Two-electron density-matrix bounds for fluoroallene (H₂CCCHF) with C2–C3 at 2.6 Å, (8e, 8o)

The model geometry is Cs, with these bond lengths in Å: C1–C2 1.29; C2–C3 1.30; C3–F 1.35; C1–H1, C1–H2 1.08; C3–H3 1.08. Angles: C1–C2–C3 180°, F–C3–C2 123°, H1–C1–C2 122°, H3–C3–C2 125°. Dihedrals: H1–C1–C3–F −91°, H3–C3–C1–H1 89°. From there C2–C3 is set to 2.6 Å, the pieces moving rigidly. H is the Coulomb Hamiltonian of 8 electrons in the 8 natural orbitals of a ¹A′ CASSCF/cc-pVDZ solution, with 11 inner orbitals (9 a′, 2 a″) kept full. This finite model is defined by its integrals in double precision, and its lower bounds say nothing about the continuum.

Orbitals (Cs labels; main atomic weights):
1 (a′): σ(C3–F); F 2p 69%, C3 2p 21%
2 (a′): π(C1–C2); C1 2p 51%, C2 2p 49%
3 (a′): σ(C2–C3); C2 2p 31%, C3 2p 30%, C2 2s 22%
4 (a″): π(C2–C3); C3 2p 50%, C2 2p 44%
5 (a″): π*(C2–C3); C2 2p 48%, C3 2p 45%
6 (a′): σ*(C2–C3); C3 2p 31%, C2 2p 23%, C2 2s 21%
7 (a′): π*(C1–C2); C2 2p 51%, C1 2p 49%
8 (a′): σ*(C3–F); C3 2p 49%, F 2p 21%, non-valence 11%

The determinant Φ with occupations |22220000⟩ lies at −214.2417 hartree. E is H's lowest singlet eigenvalue, in millihartree (mEh) from there, and −E will be called the correlation energy. How closely does each positivity condition bound E, and what does it forbid?

Energy bounds are rounded outwards (lower ones down, upper ones up). The gaps and percentages that follow come from the printed numbers, and are rounded down where marked ≥.

⟨H⟩ is linear in the one- and two-electron density matrices (the moments), so its minimum under conditions that every state obeys is a lower bound, here certified in interval arithmetic. The minimizing moments are called the optimum. With annihilators a, occupations n = a†a and their total N, ⟨B†B⟩ ≥ 0 for any linear combination B of monomials aa (D), a†a† (Q) or a†a (G). For aaa (T1) or a†aa (T2), the three-electron terms cancel in ⟨B†B + BB†⟩ ≥ 0. The moments are spin-invariant, and obey the sum rules ⟨X(N − 8)⟩ = ⟨XS_z⟩ = 0 for X = 1 or a†a. So the 8 electrons form 10 singlet and 18 triplet pairs, as do the 8 holes. The 616 distinct moments fill blocks of these sizes.
operators | A′ | A″
D, Q, spin 0 | 24 | 12
D, Q, spin 1 | 16 | 12
G, spin 0 | 40 | 24
G, spin 1 | 40 | 24
T1, spin 1/2 | 94 | 74
T1, spin 3/2 | 26 | 30
T2, spin 1/2 | 288 | 224
T2, spin 3/2 | 120 | 104

H couples Φ by V = 184 mEh to a function with occupations |22202000⟩ that lies Δ = 100 above it, so those two alone reach about Δ/2 − √(V² + Δ²/4) = −141. Full CI (924 ¹A′ functions) gives a state Ψ with the leading weights |22220000⟩ 0.429, |22202000⟩ 0.189, |22111100⟩ 0.142, |22020200⟩ 0.067, |22002200⟩ 0.061, |22200200⟩ 0.032 and occupations 1.977, 1.892, 1.556, 1.229, 0.704, 0.512, 0.108, 0.022. With such a weight, Φ may lie well above the Hartree–Fock determinant, which would make relative gaps look smaller. Another singlet lies only about 27 mEh higher, so an optimum may resemble a mixture of states more than Ψ. Ψ proves E ≤ −328.131 and is numerically exact, so a lower bound's gap to that is its own slack. Among cheaper upper bounds, CISD (87 functions) gives −252, CISDT (299 functions) gives −257 and CISDTQ (625 functions) gives −321.8.

In the ladder, Pauli caps each spin orbital at one electron. An eigenvalue is the least value of a condition's mean square over B with coefficients of norm 1, and the last column has those below −10⁻⁵ of the next two conditions, at each optimum.
conditions | E ≥ | gap | gap over −E | seconds | eigenvalues
D | −5957 | 5628.869 | 1715% | 0.2 | Q −3.0, G −12
D+Pauli | −4183 | 3854.869 | 1175% | 0.2 | Q −1.0, G −6.0
DQ | −2615 | 2286.869 | 697% | 0.2 | G −3.0, T1 −0.50
DG | −360.7 | 32.569 | 9.9% | 0.3 | Q −0.11, T1 −0.11
DQG | −348.02 | 19.889 | 6.1% | 0.3 | T1 −0.044, T2 −0.062
DQG+T1 | −335.63 | 7.499 | 2.3% | 0.7 | T2 −0.037
DQG+T2 | −329.746 | 1.615 | 0.49% | 5.0 | T1 −0.0017
DQG+T1+T2 | −329.647 | 1.516 | 0.46% | 5.6 | –

D alone lets orbital 1 [σ(C3–F)] hold 3.97 electrons, and Pauli closes 32% of the D gap.

The D+Pauli optimum violates Q, for example on orbital 1 [σ(C3–F)]. For B = a†₁↑a†₁↓, B†B = (1−n₁↑)(1−n₁↓) = 1 − n₁↑ − n₁↓ + n₁↑n₁↓ has the mean 0.011 in Ψ, but −0.989 in that optimum. In all, Q closes 41% of the D+Pauli gap. Imposing this inequality alone gives E ≥ −3415, or 49% of the gain from Q.

The DQ optimum violates G, for example on orbitals 4 [π(C2–C3)], 5 [π*(C2–C3)] and 8 [σ*(C3–F)]. Take B₁ = a†₄↑a₈↓ and B₂ = a†₅↑a₈↓.
rounded mean of | Ψ | DQ
B₁†B₁ = (1−n₄↑)n₈↓ = n₈↓ − n₄↑n₈↓ | 0.004 | −0.096
B₂†B₂ = (1−n₅↑)n₈↓ = n₈↓ − n₅↑n₈↓ | 0.007 | −0.142
B₁†B₂ = −n₈↓a†₅↑a₄↑ | 0.000 | −0.619
The last column's −0.142 for B₂ is already impossible, and the cross term makes it worse. For B = B₁ + B₂, ⟨B†B⟩ = −0.096 − 0.142 − 2×0.619 = −1.476, against 0.011 in Ψ. In all, G closes 99.1% of the DQ gap. Imposing this 2×2 block alone gives E ≥ −2610, or 0.2% of the gain from G. All of G on these 3 orbitals gives E ≥ −2598, or 0.7% of that gain.

The DG optimum violates Q, for example on orbitals 3 [σ(C2–C3)] and 6 [σ*(C2–C3)]. Take B₁ = a†₆↑a†₆↓ and B₂ = a†₃↑a†₃↓.
rounded mean of | Ψ | DG
B₁†B₁ = (1−n₆↑)(1−n₆↓) = 1 − n₆↑ − n₆↓ + n₆↑n₆↓ | 0.660 | 0.614
B₂†B₂ = (1−n₃↑)(1−n₃↓) = 1 − n₃↑ − n₃↓ + n₃↑n₃↓ | 0.138 | 0.071
B₁†B₂ = a₆↓a₆↑a†₃↑a†₃↓ = a†₃↑a†₃↓a₆↓a₆↑ | −0.296 | −0.320
In the last column the cross term's size exceeds the Cauchy–Schwarz limit √(0.614×0.071) = 0.209. For B = B₁ + 2B₂, ⟨B†B⟩ = 0.614 + 4×0.071 − 4×0.320 = −0.382, against 0.028 in Ψ. In all, Q closes 39% of the DG gap. Imposing this 2×2 block alone gives E ≥ −357.4, or 26% of the gain from Q. All of Q on these 2 orbitals gives E ≥ −355.1, or 44% of that gain.

The DQG optimum violates T1, for example on orbitals 3 [σ(C2–C3)], 6 [σ*(C2–C3)] and 7 [π*(C1–C2)]. For B = a₇↑a₆↑a₃↓ (braces are anticommutators), {B†, B} = n₃↓n₆↑n₇↑ + (1−n₃↓)(1−n₆↑)(1−n₇↑) = 1 − n₃↓ − n₆↑ − n₇↑ + n₃↓n₆↑ + n₃↓n₇↑ + n₆↑n₇↑ has the mean 0.030 in Ψ, but −0.020 in that optimum. In all, T1 closes 62% of the DQG gap. Imposing this inequality alone gives E ≥ −347.75, or 2.2% of the gain from T1. All of T1 on these 3 orbitals gives E ≥ −347.61, or 3.3% of that gain.

The DQG optimum violates T2, for example on orbitals 4 [π(C2–C3)], 5 [π*(C2–C3)] and 7 [π*(C1–C2)]. For B = a†₇↓a₅↓a₄↑, {B†, B} = n₄↑n₅↓(1−n₇↓) + (1−n₄↑)(1−n₅↓)n₇↓ = n₇↓ + n₄↑n₅↓ − n₄↑n₇↓ − n₅↓n₇↓ has the mean 0.032 in Ψ, but −0.022 in that optimum. In all, T2 closes 92% of the DQG gap. Imposing this inequality alone gives E ≥ −347.74, or 1.5% of the gain from T2. All of T2 on these 3 orbitals gives E ≥ −347.18, or 4.6% of that gain.

The DQG+T1 optimum violates T2, for example on orbitals 2 [π(C1–C2)], 3 [σ(C2–C3)], 4 [π(C2–C3)], 6 [σ*(C2–C3)] and 7 [π*(C1–C2)]. Take B₁ = a†₄↓a₆↓a₂↑, B₂ = a†₃↓a₇↓a₄↑ and B₃ = a†₄↓a₇↓a₃↑, with {B₁†, B₂} = 0.
rounded mean of | Ψ | DQG+T1
{B₁†, B₁} = n₂↑(1−n₄↓)n₆↓ + (1−n₂↑)n₄↓(1−n₆↓) = n₄↓ − n₂↑n₄↓ + n₂↑n₆↓ − n₄↓n₆↓ | 0.1710 | 0.2231
{B₂†, B₂} = (1−n₃↓)n₄↑n₇↓ + n₃↓(1−n₄↑)(1−n₇↓) | 0.2426 | 0.1949
{B₃†, B₃} = n₃↑(1−n₄↓)n₇↓ + (1−n₃↑)n₄↓(1−n₇↓) | 0.0924 | 0.0125
{B₁†, B₃} = [(1−n₄↓) + n₄↓]a†₂↑a†₆↓a₇↓a₃↑ = a†₂↑a†₆↓a₇↓a₃↑ | 0.0505 | 0.0488
{B₂†, B₃} = −[n₇↓ + (1−n₇↓)]a†₄↑a†₄↓a₃↓a₃↑ = −a†₄↑a†₄↓a₃↓a₃↑ | −0.0554 | −0.0254
For B = 2B₁ − B₂ − 8B₃, the last column gives ⟨B†B + BB†⟩ = 4×0.2231 + 0.1949 + 64×0.0125 − 32×0.0488 − 16×0.0254 = −0.0807, against 4.3378 in Ψ. In all, T2 closes 80% of the DQG+T1 gap. Imposing this 3×3 block alone gains next to nothing. All of T2 on these 5 orbitals gives E ≥ −335.17, or 7.7% of the gain from T2.

The optima's moments, here and above, are uncertified. In this selection, n with no arrow counts both spins, and S is an orbital's spin.
rounded mean of | Ψ | DQG+T1+T2 | DQG+T1 | DQG | DQ
n₁ | 1.977 | 1.977 | 1.976 | 1.974 | 1.000
n₂ | 1.892 | 1.889 | 1.888 | 1.858 | 1.000
n₃ | 1.556 | 1.562 | 1.601 | 1.623 | 1.000
n₄ | 1.229 | 1.242 | 1.217 | 1.202 | 1.000
n₅ | 0.704 | 0.660 | 0.575 | 0.558 | 1.000
n₆ | 0.512 | 0.537 | 0.609 | 0.625 | 1.000
n₇ | 0.108 | 0.110 | 0.111 | 0.135 | 1.000
n₈ | 0.022 | 0.022 | 0.023 | 0.025 | 1.000
a†₅↑a†₅↓a₄↓a₄↑ | −0.375 | −0.361 | −0.309 | −0.307 | −0.003
a†₆↑a†₆↓a₃↓a₃↑ | −0.297 | −0.286 | −0.240 | −0.241 | −0.028
a†₇↑a†₇↓a₂↓a₂↑ | −0.191 | −0.190 | −0.194 | −0.228 | 0.000
S₅·S₆ | −0.099 | −0.105 | −0.133 | −0.133 | 0.099
S₃·S₄ | −0.099 | −0.103 | −0.130 | −0.136 | 0.081

So −329.647 ≤ E ≤ −328.131. CISD provably holds at least 252/348.02 ≥ 72.4% of the correlation energy by DQG, and 252/329.647 ≥ 76.4% by DQG+T1+T2.